Moment hierarchy for the transverse-field Ising ferromagnet on the J₁–J₂ kagome lattice, J = (−1, −0.6), h = 4

Spins 1/2 with Pauli matrices X, Y, Z sit on the infinite J₁–J₂ kagome lattice. Its 2D cell has three sites (A1 to A3), and A2(1,−1) is A2 shifted by (1,−1) cells. Each cell's twelve bonds form two symmetry classes:
class 1, J₁ = −1: A1–A2, A1–A2(1,−1), A1–A3, A1–A3(0,−1), A2–A3, A2–A3(−1,0) (first neighbours, making a connected net)
class 2, J₂ = −0.6: A1–A2(1,0), A1–A2(0,−1), A1–A3(−1,0), A1–A3(1,−1), A2–A3(0,−1), A2–A3(−1,1) (second neighbours, making separate nets)
H = Σ J ZᵢZⱼ − h Σ Xᵢ counts each bond once, with h = 4. Bound the ground-state energy per site, e.

Bounds and proved ranges are rounded outwards (lower ends down, upper ends up). Gaps and percentages come from the printed numbers.

Let z₁, z₂ be the means of ⟨ZZ⟩ over each class and x that of ⟨X⟩ over the sites. Then e = −2z₁ − 1.2 z₂ − 4x. A site's X term anticommutes with its half of its bonds, of norm 3.2. Their squares add, so e ≥ −√(4² + 3.2²) ≥ −5.1225.

Any state bounds e from above. These repeat a unit along the given cell vectors, perhaps with commuting or disjoint gates on top, so that interval arithmetic can evaluate them on the infinite lattice.
optimized unit | repeated by | e ≤
three unentangled spins | (1,0) (0,1) | −4.45 + 10⁻⁶
three spins with 12 commuting gates exp(−iθSᶻSᶻ), one a bond, in local axes | (1,0) (0,1) | −4.4707
one 12-site cluster | (2,0) (0,2) | −4.4644
two 12-site clusters joined by four 4-site gates | (2,0) (2,−4) | −4.4696

The matrix ⟨P†Q⟩ over any list of operators is positive semidefinite in every state. A ground state averaged over symmetries keeps its energy, so entries can be equated under translations and 12 point operations, and many vanish or coincide by spin symmetries and time reversal. Optimizing over the remaining entries, or moments, is a semidefinite program, whose dual certificate is verified in interval arithmetic. The list is centred on A1, with 1 included, and reach is the sum of an operator's sites' distances from the centre, in bonds. For example, with A1, A2, A2(1,0), A3 as sites 0 to 3, the matrix's real part includes
P \ Q | Z₀ | Z₁ | Z₂ | Z₃ | iY₀
Z₀ | 1 | z₁ | z₂ | z₁ | x
Z₁ | z₁ | 1 | ⟨Z₁Z₂⟩ | z₁ | 0
Z₂ | z₂ | ⟨Z₁Z₂⟩ | 1 | z₁ | 0
Z₃ | z₁ | z₁ | z₁ | 1 | 0
iY₀ | x | 0 | 0 | 0 | 1

rung | operators added (how many) | moments | e ≥ | relative gap to −4.4707 | uncertified z₁, z₂, x | seconds
1 | X, Y, Z to reach 1 (27); H's own bond strings to reach 1 (8) | 35 | −4.5953 | 2.8% | 0.58, 0.57, 0.69 | <0.1
2 | X, Y, Z to reach 3 (201); H's own bond strings to reach 3 (54) | 391 | −4.5206 | 1.1% | 0.60, 0.57, 0.66 | 0.6
3 | other Pauli strings on bonds to reach 2 (144) | 1384 | −4.4875 | 0.38% | 0.58, 0.57, 0.66 | 3
4 | X, Y, Z to reach 4 (351); H's own bond strings to reach 5 (158); other Pauli strings on bonds to reach 3 (432) | 4265 | −4.4809 | 0.23% | 0.58, 0.57, 0.66 | 52

Starting from rung 3's −4.4875, each group of operators is either dropped or extended by one shell, and the extensions' gains were used to choose rung 4:
operators | e ≥ if dropped | next reach (how many) | moments | e ≥ if extended
X, Y, Z | −4.5341 | 4 (351) | 1904 | −4.4855
H's own bond strings | −4.4877 | 4 (90) | 1585 | −4.4874
other Pauli strings on bonds | −4.5206 | 3 (432) | 3037 | −4.4822
Dropping X, Y, Z costs most, 0.0466 or 277% of that rung's gap. Of the extensions that were run, that of other Pauli strings on bonds gains most, 0.0053 or 32% of that rung's gap.

Rung 4 raises the −5.1225 found by hand to −4.4809, with a separate certificate that isn't printed. So −4.4809 ≤ e ≤ −4.4707, which is 0.0207 to 0.0309 below the unentangled state's −4.45. Quantum Monte Carlo on 972 sites at temperature 1/10 gives an uncertified −4.4726 ± 0.0013. Minimizing and maximizing a mean under rung 3 and e ≤ −4.4707 bounds it too.
symmetry-averaged mean | rung 4, uncertified | best trial state | proved range
z₁ | 0.583 | 0.591 | 0.480 to 0.672
z₂ | 0.571 | 0.583 | 0.461 to 0.666
x | 0.658 | 0.647 | 0.582 to 0.739
ZZ on A1–A1(1,0) (2 steps) | 0.560 | not run | 0.439 to 0.663
ZZ on A1–A1(0,1) (2 steps) | 0.560 | not run | 0.441 to 0.660
ZZ on A1–A1(1,−2) (3 steps) | 0.554 | not run | 0.416 to 0.658
ZZ on A1–A2(2,0) (3 steps) | 0.554 | not run | not run
ZZ on A1–A3(0,2) (4 steps) | 0.551 | not run | not run

At other values of h, rung 3 and a state with commuting gates, its repeating unit and angles chosen afresh for each row, give these bounds, beside the rung's uncertified means:
h | e ≥ | e ≤ | relative gap | z₁ | z₂ | x | ZZ on A1–A1(1,0)
1 | −3.2784 | −3.2781 | 0.0092% | 0.98 | 0.98 | 0.16 | 0.98
2 | −3.5153 | −3.5137 | 0.046% | 0.90 | 0.90 | 0.32 | 0.90
3 | −3.9158 | −3.9093 | 0.17% | 0.77 | 0.77 | 0.48 | 0.76
5 | −5.2386 | −5.2084 | 0.58% | 0.33 | 0.30 | 0.84 | 0.28
6 | −6.1530 | −6.1348 | 0.30% | 0.14 | 0.10 | 0.96 | 0.06
8 | −8.1024 | −8.0972 | 0.064% | 0.08 | 0.05 | 0.98 | 0.02